The Neumann gap of a polyomino of 19 squares

· · A B · · ·
· C D E F G ·
· · H I J K L
· · M N · · ·
O P Q · · · ·
R S · · · · ·

With ∂ψ/∂n = 0 on the boundary of these 19 unit squares, the continuum −∇² has λ₁ = 0. Bound λ₂. How good are the upper bounds from its area and moments?

Bounds are rounded outwards (lower ones down, upper ones up). Widths and ratios come from the printed bounds.

Let m be the mean of ψ on a square. Over adjacent pairs, Σ(m − m′)² ≤ ∫|∇ψ|², and the variance within the squares is at most ∫|∇ψ|²/π². Adding the variances between and within them gives 1/λ₂ ≤ 1/a + 1/π², where a is the gap of the squares' graph Laplacian.

Dropping BE, EI, FJ, GK, MN and RS leaves a tree. Join every pair of squares by its path. By Cauchy–Schwarz, 19/a is at most the largest total length of the paths through one link.

link | smaller side | sizes | each side's summed distances to it | total length
DH | ABCDEFG | 7, 12 | 10, 31 | 7×12 + 12×10 + 7×31 = 421
HM | MOPQRS | 6, 13 | 13, 29 | 6×13 + 13×13 + 6×29 = 421
MQ | OPQRS | 5, 14 | 8, 42 | 5×14 + 14×8 + 5×42 = 392
HI | IJKLN | 5, 14 | 7, 36 | 5×14 + 14×7 + 5×36 = 348
PQ | OPRS | 4, 15 | 4, 56 | 4×15 + 15×4 + 4×56 = 344
IJ | JKL | 3, 16 | 3, 51 | 3×16 + 16×3 + 3×51 = 249
DE | EFG | 3, 16 | 3, 47 | 3×16 + 16×3 + 3×47 = 237
OP | OR | 2, 17 | 1, 72 | 2×17 + 17×1 + 2×72 = 195
JK | KL | 2, 17 | 1, 67 | 2×17 + 17×1 + 2×67 = 185
EF | FG | 2, 17 | 1, 63 | 2×17 + 17×1 + 2×63 = 177
AD | AB | 2, 17 | 1, 50 | 2×17 + 17×1 + 2×50 = 151
OR | R | 1, 18 | 0, 89 | 18 + 89 = 107
KL | L | 1, 18 | 0, 84 | 18 + 84 = 102
FG | G | 1, 18 | 0, 80 | 18 + 80 = 98
PS | S | 1, 18 | 0, 74 | 18 + 74 = 92
AB | B | 1, 18 | 0, 67 | 18 + 67 = 85
IN | N | 1, 18 | 0, 56 | 18 + 56 = 74
CD | C | 1, 18 | 0, 52 | 18 + 52 = 70

So a ≥ 19/421 and λ₂ ≥ 0.0449. The full Laplacian has the diagonal (2, 2, 1, 4, 4, 3, 2, 3, 4, 3, 3, 1, 3, 2, 2, 3, 2, 2, 2). With 0.0933 taken off it, the pivots are 1.91, 1.38, 0.907, 2.08, 2.27, 2.47, 1.50, 2.19, 2.52, 1.69, 1.13, 0.019, −4.51, 11.8, 1.91, 2.38, 1.32, 1.23, 8.8×10⁻⁵. Only M's is negative, so a > 0.0933 and λ₂ ≥ 0.0924. From above, try a bilinear ψ with these corner values:

  ·   ·  −9  −9  −9   ·   ·   ·
  ·  −7  −8  −8  −9 −10 −11   ·
  ·  −7  −6  −6  −8 −10 −12 −13
  ·   ·   0  −1  −4 −10 −12 −13
 23  21  11   5   0   ·   ·   ·
 23  21  17  12   ·   ·   ·   ·
 23  22  21   ·   ·   ·   ·   ·

Summed from A to S, ∫|∇ψ|² = (6 + 4 + 10 + 24 + 28 + 16 + 16 + 184 + 160 + 136 + 24 + 6 + 532 + 250 + 24 + 384 + 436 + 16 + 84)/6 = 390, ∫ψ² = (2604 + 2758 + 1768 + 1776 + 2176 + 3088 + 4168 + 472 + 892 + 2368 + 4368 + 5628 + 766 + 124 + 17436 + 11208 + 4774 + 17830 + 14802)/36 = 16501/6 and ∫ψ = −3/2. Without its mean, ψ gives λ₂ ≤ 0.142. On triangles of diameter h, Crouzeix–Raviart elements with Liu's correction, and conforming linear ones, give these lower and upper bounds:

h | edges | lower | upper | width/upper | time
1 | 128 | 0.107 | 0.143 | 25% | 20 ms
1/2 | 484 | 0.116 | 0.130 | 11% | 30 ms
1/4 | 1880 | 0.1198 | 0.1253 | 4.4% | 60 ms
1/8 | 7408 | 0.1214 | 0.1236 | 1.8% | 0.5 s (also bounding λ₃ to λ₆)

From the picture's lower left corner, the centroid is (117/38, 123/38), the variances of x and y are 11905/4332 and 10321/4332, and their covariance is 454/361. So 4x + 3y, less its mean, gives λ₂ ≤ 0.262, which is 2.1 times the table's 0.1236. The disc of equal area (Szegő–Weinberger) gives 1.8412²π/19 ≤ 0.561, or 4.5 times.